Two-dimensional LiH³⁺ at a bond length of 0.4 in a trap: a lower bound from the local energy, built term by term

An electron moves in the xz plane around two fixed nuclei on the z axis: A, of charge 3, at z = −0.2, and B, of charge 1, at z = 0.2. Its distances are a from A, b from B and r from the origin. A harmonic trap of frequency 8 is centred on the origin. E is the ground-state energy. In atomic units, without the constant Coulomb energy between A and B,
  H = −∇²/2 + V, with V = −3/a − 1/b + 32r².
A large variational calculation gives E ≈ −18.5875 (computed). The task is to prove a lower bound without a basis set.

Use the elliptic coordinates λ = 5(a + b)/2 and μ = 5(a − b)/2, and let p = λ² − μ², so that λ ≥ 1, −1 ≤ μ ≤ 1 and V = 32(−1 + λ² + μ²)/25 − 20λ/p + 10μ/p. The lowest state is unique and has no nodes, so it is a function of λ and μ. With Δ = ∇²,
  |∇λ|² = 25(λ² − 1)/p, |∇μ|² = 25(1 − μ²)/p, ∇λ·∇μ = 0, Δλ = 25λ/p, Δμ = −25μ/p.

The local energy of φ = exp(−S) is
  W = Hφ/φ = V + ΔS/2 − |∇S|²/2.
For any state ψ of this form, integration by parts gives ⟨ψ|H − W|ψ⟩ = ∫|∇ψ − ψ∇φ/φ|²/2 ≥ 0, so E ≥ inf W (Barta's inequality). Here S must be finite inside the region. It may have cusps, but no kink across a line, which would add a delta function to W. W is concave in the coefficients of S, so optimizing them is a convex problem with one constraint for each configuration, and only a few constraints are active. Adding a multiple of f to S changes W at the rate Δf/2 − ∇S·∇f. It can raise the best bound by at most its coefficient times the sum of these rates, weighted by the active constraints' Lagrange multipliers. Limits are for ε → 0⁺. Where W diverges, the constraint is that its leading coefficient is not negative, and the rates are those of that coefficient. The rates use the printed coefficients. Multipliers and optimized values are only computed. The multipliers add up to 1, apart from those where W diverges, and negligible ones are left out. “Proved” means that W ≥ the bound, with its denominators cleared, was verified rigorously for all configurations by Bernstein subdivision. Proved bounds are rounded down, and the gaps and their percentages come from the bounds and E as printed.

Start with S = αλ + βμ, for which
  W = −25α²(λ² − 1)/(2p) − 25β²(1 − μ²)/(2p) + 32(−1 + λ² + μ²)/25 + 5(5α − 8)λ/(2p) + 5(4 − 5β)μ/(2p).
With β = 0.8 and α = 1.6, E ≥ −30.8 is proved, which leaves a gap of 12 to the computed E.
At the optimum, the active constraints are:
  (1) λ = 1.17, μ = −1 (on the axis, 0.034 from A): multiplier 0.49
  (2) λ = 1.17, μ = 1 (on the axis, 0.034 from B): multiplier 0.51
Constraint (1) lies on μ = −1, where
  W = −25α²/2 + 32λ²/25 + 5(5β − 4)/(2(λ² − 1)) + 5(5α − 8)λ/(2(λ² − 1)).

Each new term comes from a scan of simple ones, with constants sized from the variational wave function. Every candidate in turn is added, with all the coefficients roughly optimized, and one is picked by how much of the gap it closes, with a penalty for a long Δf. The other candidates shown are sampled afterwards, favouring those that gain, but leaving out any that beat it or nearly tie. Pairs of the candidates shown are tried too, though some may be skipped. A pair is kept only if it looks clearly better than those tried that include the term picked and have no tiny coefficient. The search also tries dropping a term that it added earlier, or changing any constant in it. These tries are reported only when they are adopted.

Round 1. About 60 candidates are tried for a term γf, including these:
  f = μ³/λ, Δf = 50(3μ/λ − μ³/λ³ − 4μ³/λ)/p.
  f = ln(3 + λ²μ²), Δf = −50(λ²μ² − 3)/(3 + λ²μ²)².
  f = 1/(2 + μ), Δf = (25μ/(2 + μ)² + 50(1 − μ²)/(2 + μ)³)/p.
  f = 1/(3 − μ), Δf = (50(1 − μ²)/(3 − μ)³ − 25μ/(3 − μ)²)/p.
  f = ln(1.5 − μ), Δf = (25μ/(1.5 − μ) − 25(1 − μ²)/(1.5 − μ)²)/p.
With all the coefficients optimized again:
  f | rates at (1), (2) | weighted sum | best γ | bound
  μ³/λ | 71, −71 | −1.4 | no gain (meaning under about 1% of what is left to gain)
  ln(3 + λ²μ²) | −19, −19 | −19 | −0.30 | −25.1
  1/(2 + μ) | −34, 3.8 | −15 | −0.61 | −23.7
  1/(3 − μ) | 2.1, −8.5 | −3.3 | −3.7 | −19.7
  ln(1.5 − μ) | −14, 68 | 28 | 0.87 | −19.9
Keep 1/(3 − μ), so that S = αλ + βμ + γ/(3 − μ).
With γ = −3.7, β = 1.376 and α = 1.28, E ≥ −19.76 is proved, which leaves a gap of 1.2.
At the optimum, the active constraints are:
  (1) λ = 1.22, μ = −0.55 (0.13 from A): multiplier 0.68
  (2) λ = 1.21, μ = −1 (on the axis, 0.042 from A): multiplier 0.29
  (3) λ = 1.2, μ = 0.94 (0.052 from B): multiplier 0.03

Round 2. About 60 candidates are tried for a term δf, including these:
  f = ln(5 + λ − μ), Δf = 125/((5 + λ − μ)²(λ − μ)).
  f = λ/(5 + λ), Δf = (25λ/(5 + λ) + 25(2 − 3λ²)/(5 + λ)² + 50(λ³ − λ)/(5 + λ)³)/p.
  f = ln(2 + λ − μ), Δf = 50/((2 + λ − μ)²(λ − μ)).
  f = μ⁵, Δf = 125(4μ³ − 5μ⁵)/p.
  f = λ², Δf = 50(2λ² − 1)/p.
With all the coefficients optimized again:
  f | rates at (1), (2), (3) | weighted sum | best δ | bound
  ln(5 + λ − μ) | 1.2, −3.9, 4.4 | −0.18 | −1.6 | −19.60
  λ/(5 + λ) | −0.26, −0.45, −0.20 | −0.31 | −3.3 | −18.86
  ln(2 + λ − μ) | 1.7, −7.0, 8.8 | −0.61 | −0.54 | −19.61
  μ⁵ | −29, 130, −49 | 17 | no gain
  λ² | 9.5, 26, 24 | 15 | 0.073 | −18.74
Keep λ², so that S = αλ + βμ + γ/(3 − μ) + δλ².
With δ = 0.072, γ = −3.42, β = 1.3322 and α = 1.1376, E ≥ −18.739 is proved, which leaves a gap of 0.15.
At the optimum, the active constraints are:
  (1) λ = 1.59, μ = −1 (on the axis, 0.12 from A): multiplier 0.464
  (2) λ = 1, μ = −0.47 (between A and B, 0.11 from A): multiplier 0.39
  (3) λ = 1.6, μ = −0.5 (0.22 from A): multiplier 0.14
  (4) λ = 1, μ = 0.94 (between A and B, 0.012 from B): multiplier 0.006
  (5) λ = 1, μ = ε − 1 (at A): εW → 25α/4 + 25β/4 + 25γ/64 + 25δ/2 − 15, multiplier 0.79
Constraint (2) lies on λ = 1, where
  W = 32μ²/25 + 5(5α + 10δ − 8)/(2(1 − μ²)) + 5(4 − 5β)μ/(2(1 − μ²)) − 25γμ/(2(1 − μ²)(3 − μ)²) + 25γ/(3 − μ)³ − 25(β + γ/(3 − μ)²)²/2.

Round 3. About 50 candidates are tried for a term ηf, including these:
  f = ln(0.3 + λ + μ), Δf = (25(λ − μ)/(0.3 + λ + μ) + 25(μ² − λ²)/(0.3 + λ + μ)²)/p.
  f = ln(1.5 − μ).
  f = ln(5 + λ²), Δf = (50(2λ² − 1)/(5 + λ²) + 100(λ² − λ⁴)/(5 + λ²)²)/p.
  f = μ/λ, Δf = −50μ/(λ³p).
  f = ln(1.5 − μ²), Δf = (50(2μ² − 1)/(1.5 − μ²) + 100(μ⁴ − μ²)/(1.5 − μ²)²)/p.
  f = ln(2 + μ²), Δf = (50(1 − 2μ²)/(2 + μ²) + 100(μ⁴ − μ²)/(2 + μ²)²)/p.
  f = ln(5 + λ − μ).
With all the coefficients optimized again:
  f | rates at (1), (2), (3), (4), (5) | weighted sum | best η | bound
  ln(0.3 + λ + μ) | −30, −21, −21, −5.5, 42 | 8.1 | no gain
  ln(1.5 − μ) | −3.3, 6.3, 1.9, 160, −2.5 | 0.18 | 0.050 | −18.733
  ln(5 + λ²) | −7.8, 5.3, −5.4, 36, 2.1 | −0.43 | −0.16 | −18.672
  μ/λ | −9.44, −11.1, −8.53, −215, 12.5 | −1.3 | no gain
  ln(1.5 − μ²) | 33, −40, −14, 190, 25 | 19 | 0.0013 | −18.718
  ln(2 + μ²) | −5.5, 17, 5.4, −71, −4.2 | 1.1 | 0.054 | −18.696
  ln(5 + λ − μ) | −4.1, 5.1, −1.5, 43, 0 | 0.13 | no gain
Keep ln(5 + λ²), so that S = αλ + βμ + γ/(3 − μ) + δλ² + η ln(5 + λ²).
With η = −0.16, δ = 0.087, γ = −3.4, β = 1.3293 and α = 1.1626, E ≥ −18.674 is proved, which leaves a gap of 0.087.
At the optimum, the active constraints are:
  (1) λ = 1.1, μ = −0.47 (0.13 from A): multiplier 0.477
  (2) λ = 1.94, μ = −0.47 (0.29 from A): multiplier 0.26
  (3) λ = 1.1, μ = −1 (on the axis, 0.020 from A): multiplier 0.15
  (4) λ = 1.93, μ = 0.94 (0.20 from B): multiplier 0.11
  (5) λ = 1.1, μ = 0.94 (0.032 from B): multiplier 0.003

Round 4. About 45 candidates are tried for a term ζf, including these:
  f = ln(2 + λ² − μ²), Δf = (100(λ² − μ² − λ⁴ + μ⁴)/(2 + λ² − μ²)² − 100(1 − λ² − μ²)/(2 + λ² − μ²))/p.
  f = 1/(5 + λ − μ), Δf = (50(λ² − μ²)/(5 + λ − μ)³ − 25(λ + μ)/(5 + λ − μ)²)/p.
  f = μ⁵.
  f = ln(2 + μ²).
  f = ln(1.5 − μ²).
  f = μ⁴/λ², Δf = 150(2μ²/λ² − μ⁴/λ⁴ − 2μ⁴/λ²)/p.
One more from the sample is left out, because its weighted sum of rates is unreliable.
With all the coefficients optimized again:
  f | rates at (1), (2), (3), (4), (5) | weighted sum | best ζ | bound
  ln(2 + λ² − μ²) | −6.7, −18, 86, −22, 46 | 2.7 | no gain
  1/(5 + λ − μ) | −0.41, 0.37, 0.60, 0.70, −2.1 | 0.061 | no gain
  μ⁵ | −24, −6.7, 300, −9.7, −85 | 30 | 0.00081 | −18.657
  ln(2 + μ²) | 13.3, 3.72, −39.7, −2.91, −25.3 | 0.96 | 0.055 | −18.632
  ln(1.5 − μ²) | −31, −8.8, 240, 7.8, 68 | 20 | 0.0013 | −18.653
  μ⁴/λ² | 27, 2.9, −200, 6.9, −72 | −16 | no gain
Keep ln(2 + μ²), so that S = αλ + βμ + γ/(3 − μ) + δλ² + η ln(5 + λ²) + ζ ln(2 + μ²).
With ζ = 0.055, η = −0.16, δ = 0.087, γ = −4.06, β = 1.4086 and α = 1.1613, E ≥ −18.633 is proved, which leaves a gap of 0.046.

In all, S = 1.1613λ + 1.4086μ − 4.06/(3 − μ) + 0.087λ² − 0.16 ln(5 + λ²) + 0.055 ln(2 + μ²)
gives E ≥ −18.633. The gap is 0.37% of the first one. Optimized, all the terms give −18.632, and leaving out one that was added earlier would give:
  without 1/(3 − μ): −19.27
  without λ²: −19.03
  without ln(5 + λ²): −18.696